The zero-point energy of springs on a graph of five sites and eight bonds

Each site has a position x and a momentum p = −i∂/∂x. Enclose the lowest eigenvalue E₀ of
  (a) 2H = Σ pᵢ² + 3x₁² + 3x₂² + 3x₃² + 3x₄² + 3x₅² + (x₁ − x₂)² + (x₁ − x₃)² + (x₂ − x₃)² + (x₂ − x₄)² + (x₂ − x₅)² + (x₃ − x₄)² + (x₃ − x₅)² + (x₄ − x₅)²
  (b) 2H = Σ pᵢ² + 3x₁² + x₂² + x₃² + x₄² + x₅² + (x₁ − x₂)² + (x₁ − x₃)² + 3(x₂ − x₃)² + 3(x₂ − x₄)² + 3(x₂ − x₅)² + 3(x₃ − x₄)² + 3(x₃ − x₅)² + 3(x₄ − x₅)²
  (c) 2H = Σ pᵢ² + 2x₁² + 2x₂² + 2x₃² + 4x₄² + 4x₅² + 2(x₁ − x₂)² + 2(x₁ − x₃)² + (x₂ − x₃)² + (x₂ − x₄)² + (x₂ − x₅)² + (x₃ − x₄)² + (x₃ − x₅)² + 3(x₄ − x₅)²

Bounds are rounded outwards (lower ones down, upper ones up), and the rounded matrix W has its diagonal lowered where the proof needs it. Percentages come from the rounded numbers as printed.

(a) The potential is xᵀKx/2, with K = [[5, −1, −1, 0, 0], [−1, 7, −1, −1, −1], [−1, −1, 7, −1, −1], [0, −1, −1, 6, −1], [0, −1, −1, −1, 6]]. Dropping the springs gives E₀ ≥ 5√3/2 ≥ 4.3301, and a product of Gaussians gives E₀ ≤ ½Σ√Kᵢᵢ = √5/2 + √6 + √7 ≤ 6.2133. The exact answer is ½ tr √K, so let W be a rounded, symmetric √K. With A = ∇ + Wx and R = K − W², 2H = A†·A + ΣWᵢᵢ + xᵀRx. If R is diagonally dominant then R ⪰ 0, and ½ tr W is a lower bound. The energy of the state exp(−xᵀWx/2) exceeds that by ¼ tr(RW⁻¹), which is at most (tr R)/(4w) if W ⪰ w > 0.

Take W = [[2.1, −0.2, −0.2, 0, 0], [−0.2, 2.5, −0.2, −0.2, −0.2], [−0.2, −0.2, 2.5, −0.2, −0.2], [0, −0.2, −0.2, 2.3, −0.2], [0, −0.2, −0.2, −0.2, 2.3]].
Then R = [[0.51, −0.12, −0.12, −0.08, −0.08], [−0.12, 0.59, −0.12, −0.12, −0.12], [−0.12, −0.12, 0.59, −0.12, −0.12], [−0.08, −0.12, −0.12, 0.59, −0.16], [−0.08, −0.12, −0.12, −0.16, 0.59]], whose diagonal dominates by 0.11, 0.11, 0.11, 0.11, 0.11. So E₀ ≥ 5.85. Gershgorin's discs give w = 1.7, and E₀ ≤ 5.85 + 2.87/(4·1.7) = 853/136 ≤ 6.2721, which does not improve on the earlier upper bound.

Take W = [[2.2, −0.22, −0.22, −0.02, −0.02], [−0.22, 2.6, −0.22, −0.22, −0.22], [−0.22, −0.22, 2.6, −0.22, −0.22], [−0.02, −0.22, −0.22, 2.4, −0.22], [−0.02, −0.22, −0.22, −0.22, 2.4]].
Then R = [[0.0624, −0.0012, −0.0012, −0.0092, −0.0092], [−0.0012, 0.0464, −0.0012, −0.0012, −0.0012], [−0.0012, −0.0012, 0.0464, −0.0012, −0.0012], [−0.0092, −0.0012, −0.0012, 0.0944, −0.0412], [−0.0092, −0.0012, −0.0012, −0.0412, 0.0944]], whose diagonal dominates by 0.0416, 0.0416, 0.0416, 0.0416, 0.0416. So E₀ ≥ 6.1. Gershgorin's discs give w = 1.72, and E₀ ≤ 6.1 + 0.344/(4·1.72) = 6.15.

Hence 6.1 ≤ E₀ ≤ 6.15, a gap of 2.7% of the upper bound on what the springs add (6.15 − 4.3301 = 1.8199). Numerically (uncertified) E₀ ≈ 6.1354, so the lower bound has 71% of the slack.

(b) Now K = [[5, −1, −1, 0, 0], [−1, 11, −3, −3, −3], [−1, −3, 11, −3, −3], [0, −3, −3, 10, −3], [0, −3, −3, −3, 10]]. Without springs, E₀ ≥ 2 + √3/2 ≥ 2.8660, and a product of Gaussians gives E₀ ≤ ½Σ√Kᵢᵢ = √5/2 + √10 + √11 ≤ 7.5970.

Keeping only the diagonal and the bonds, take W = [[2, −0.2, −0.2, 0, 0], [−0.2, 3, −0.6, −0.6, −0.6], [−0.2, −0.6, 3, −0.6, −0.6], [0, −0.6, −0.6, 2.8, −0.6], [0, −0.6, −0.6, −0.6, 2.8]].
Then R = [[0.92, −0.12, −0.12, −0.24, −0.24], [−0.12, 0.88, −0.16, −0.24, −0.24], [−0.12, −0.16, 0.88, −0.24, −0.24], [−0.24, −0.24, −0.24, 1.08, −0.36], [−0.24, −0.24, −0.24, −0.36, 1.08]], whose diagonal dominates by 0.2, 0.12, 0.12, 0, 0. So E₀ ≥ 6.8. Gershgorin's discs give w = 1, and E₀ ≤ 6.8 + 4.84/(4·1) = 8.01, which does not improve on the earlier upper bound.

Take W = [[2.18, −0.22, −0.22, −0.06, −0.06], [−0.22, 3.1, −0.62, −0.62, −0.62], [−0.22, −0.62, 3.1, −0.62, −0.62], [−0.06, −0.62, −0.62, 2.94, −0.64], [−0.06, −0.62, −0.62, −0.64, 2.94]].
Then R = [[0.1436, −0.0492, −0.0492, −0.004, −0.004], [−0.0492, 0.1884, 0.0268, −0.0496, −0.0496], [−0.0492, 0.0268, 0.1884, −0.0496, −0.0496], [−0.004, −0.0496, −0.0496, 0.1744, −0.0092], [−0.004, −0.0496, −0.0496, −0.0092, 0.1744]], whose diagonal dominates by 0.0372, 0.0132, 0.0132, 0.062, 0.062. So E₀ ≥ 7.13. Gershgorin's discs give w = 1, and E₀ ≤ 7.13 + 0.8692/(4·1) = 7.3473.

Hence 7.13 ≤ E₀ ≤ 7.3473, a gap of 4.8% of the upper bound on what the springs add (7.3473 − 2.866 = 4.4813). Numerically E₀ ≈ 7.2069, so the upper bound has 65% of the slack.

(c) Now K = [[6, −2, −2, 0, 0], [−2, 7, −1, −1, −1], [−2, −1, 7, −1, −1], [0, −1, −1, 9, −3], [0, −1, −1, −3, 9]]. Without springs, E₀ ≥ 2 + 3√2/2 ≥ 4.1213, and a product of Gaussians gives E₀ ≤ ½Σ√Kᵢᵢ = 3 + √6/2 + √7 ≤ 6.8705.

Take W = [[2.2, −0.4, −0.4, 0, 0], [−0.4, 2.4, −0.2, −0.2, −0.2], [−0.4, −0.2, 2.4, −0.2, −0.2], [0, −0.2, −0.2, 2.8, −0.5], [0, −0.2, −0.2, −0.5, 2.8]].
Then R = [[0.84, −0.24, −0.24, −0.16, −0.16], [−0.24, 0.96, −0.28, −0.1, −0.1], [−0.24, −0.28, 0.96, −0.1, −0.1], [−0.16, −0.1, −0.1, 0.83, −0.28], [−0.16, −0.1, −0.1, −0.28, 0.83]], whose diagonal dominates by 0.04, 0.24, 0.24, 0.19, 0.19. So E₀ ≥ 6.3. Gershgorin's discs give w = 1.4, and E₀ ≤ 6.3 + 4.42/(4·1.4) = 397/56 ≤ 7.0893, which does not improve on the earlier upper bound.

Take W = [[2.3, −0.45, −0.45, −0.05, −0.05], [−0.45, 2.5, −0.25, −0.2, −0.2], [−0.45, −0.25, 2.5, −0.2, −0.2], [−0.05, −0.2, −0.2, 2.85, −0.55], [−0.05, −0.2, −0.2, −0.55, 2.85]].
Then R = [[0.3, 0.0275, 0.0275, 0.05, 0.05], [0.0275, 0.405, −0.0325, −0.1125, −0.1125], [0.0275, −0.0325, 0.405, −0.1125, −0.1125], [0.05, −0.1125, −0.1125, 0.4925, 0.0525], [0.05, −0.1125, −0.1125, 0.0525, 0.4925]], whose diagonal dominates by 0.145, 0.12, 0.12, 0.165, 0.165. So E₀ ≥ 6.5. Gershgorin's discs give w = 1.3, and E₀ ≤ 6.5 + 2.095/(4·1.3) = 7179/1040 ≤ 6.9029, which does not improve on the earlier upper bound.

Hence 6.5 ≤ E₀ ≤ 6.8705, a gap of 13% of the upper bound on what the springs add (6.8705 − 4.1213 = 2.7492). Numerically E₀ ≈ 6.7054, so the lower bound has 55% of the slack.